A massless particle in an algebraic well in one dimension: local-energy bounds for a nonlocal operator

In the continuum in one dimension (ħ = c = 1), H = |p| + V(r), where |p| = √(−∇²), r = |x| and V = −4/(1 + r⁴). Bound the lowest level E for even parity and odd parity. Gaps are relative to the binding energy.

Bounds are rounded outwards (lower ones down, upper ones up). Gaps come from the printed numbers.

Dividing out x turns the odd sector into the radial problem in D = 3 dimensions, and the even one has D = 1. The kernel of |p| is negative off the diagonal, so Barta's inequality survives: E ≥ inf L, with L = V + (|p|ψ)/ψ, for any positive ψ. Take ψ = z^h Q(z), with z = a²/(a² + r²), h = (D + 1)/2 and a polynomial Q. Since z^h is the Poisson kernel, |p| acts on it by a derivative in a, and further derivatives give |p|z^(h+j) = z^h Tⱼ(z)/a, with T₀ = 2hz − 1 and Tⱼ₊₁ = Tⱼ + [Tⱼ/2 − (1 − z)(hTⱼ + zTⱼ′)]/(h + j). For each number of terms, a is chosen anew and linear programs choose Q, which is rounded to integers, and interval arithmetic proves each infimum. The tables show L at a few radii, the Ritz upper bound from the same functions, and the gap between the two bounds.

For even parity, D = 1, and the recursion starts with T₀ = −1 + 2z, T₁ = −1/2 − 2z + 4z², T₂ = −3/8 − 3z/4 − 3z² + 6z³ and T₃ = −5/16 − z/2 − z² − 4z³ + 8z⁴.
- a = 1 and Q = 1 give L = V + (−1 + 2z) ≥ −3.18, tightest at r ≈ 0.44. This ψ has ⟨|p|⟩ = 1/2 and ⟨V⟩ ≈ −3.1716.
- a = 0.6 and Q = 11 − 5z give L = V + (−85 + 320z − 200z²)/(6Q) ≥ −3.07, tightest at r ≈ 0.55.
- a = 0.8 and Q = 8 + 43z − 29z² give L = V + (−745 − 1930z + 10360z² − 6960z³)/(32Q) ≥ −2.98, tightest at r ≈ 0 and 0.60.
- a = 1.2 and Q = 11 − 49z + 113z² − 58z³ give L = V + (−215 + 1285z − 9540z² + 18200z³ − 9280z⁴)/(24Q) ≥ −2.898, tightest at r ≈ 0 and 0.53.
- a = 0.8 and Q = 174 − 733z + 4794z² − 8268z³ + 5883z⁴ − 1543z⁵ give L ≥ −2.8695, tightest at r ≈ 0, 0.28 and 0.65.
terms | L(0.06) | L(0.2) | L(0.4) | L(0.8) | L(2) | lower | upper | gap | lower bound's time
1 | −3.01 | −3.07 | −3.18 | −2.62 | −0.84 | −3.18 | −2.671 | 18% | 6 ms
2 | −3.01 | −2.94 | −3.00 | −2.76 | −1.18 | −3.07 | −2.819 | 8.8% | 0.1 s
3 | −2.96 | −2.88 | −2.88 | −2.82 | −2.18 | −2.98 | −2.860 | 4.2% | 0.1 s
4 | −2.895 | −2.880 | −2.885 | −2.805 | −2.385 | −2.898 | −2.8611 | 1.3% | 0.1 s
6 | −2.8684 | −2.8682 | −2.8663 | −2.8563 | −2.709 | −2.8695 | −2.86230 | 0.25% | 0.2 s
With up to eight terms Ritz reaches −2.86234, which leaves a gap of 0.25% of the binding energy, itself about 2.86.

For odd parity, D = 3, and the recursion starts with T₀ = −1 + 4z, T₁ = −1/4 − 2z + 6z², T₂ = −1/8 − z/2 − 3z² + 8z³ and T₃ = −5/64 − z/4 − 3z²/4 − 4z³ + 10z⁴.
- a = 1 and Q = 1 give L = V + (−1 + 4z) ≥ −1.61, tightest at r ≈ 0.59. This ψ has ⟨|p|⟩ = 3/2 and ⟨V⟩ ≈ −2.6863.
- a = 0.8 and Q = 2 − z give L = V + (−35 + 200z − 120z²)/(16Q) ≥ −1.53, tightest at r ≈ 0.61.
- a = 1.5 and Q = 2 − 7z + 10z² give L = V + (−3 + 34z − 144z² + 160z³)/(3Q) ≥ −1.41, tightest at r ≈ 0.64.
- a = 1.2 and Q = 19 − 84z + 187z² − 98z³ give L = V + (−2195 + 28000z − 158640z² + 302080z³ − 156800z⁴)/(192Q) ≥ −1.316, tightest at r ≈ 0.63 and 1.4.
- a = 0.8 and Q = 64 − 218z + 1381z² − 2729z³ + 2201z⁴ − 645z⁵ give L ≥ −1.2766, tightest at r ≈ 0.40, 0.79 and 1.6.
terms | L(0.12) | L(0.4) | L(0.8) | L(1.5) | L(4) | lower | upper | gap | lower bound's time
1 | −1.06 | −1.45 | −1.40 | −0.43 | −0.78 | −1.61 | −1.186 | 33% | 5 ms
2 | −1.20 | −1.39 | −1.38 | −0.54 | −0.89 | −1.53 | −1.238 | 23% | 0.1 s
3 | −0.91 | −1.23 | −1.35 | −1.33 | −0.20 | −1.41 | −1.263 | 12% | 0.1 s
4 | −1.284 | −1.267 | −1.280 | −1.312 | −0.330 | −1.316 | −1.2665 | 3.9% | 0.2 s
6 | −1.2461 | −1.2766 | −1.2761 | −1.2752 | −1.146 | −1.2766 | −1.26763 | 0.71% | 0.2 s
With up to eight terms Ritz reaches −1.26763, which leaves a gap of 0.71% of the binding energy, itself about 1.27.

The step from even parity to odd parity is between 1.585 and 1.602.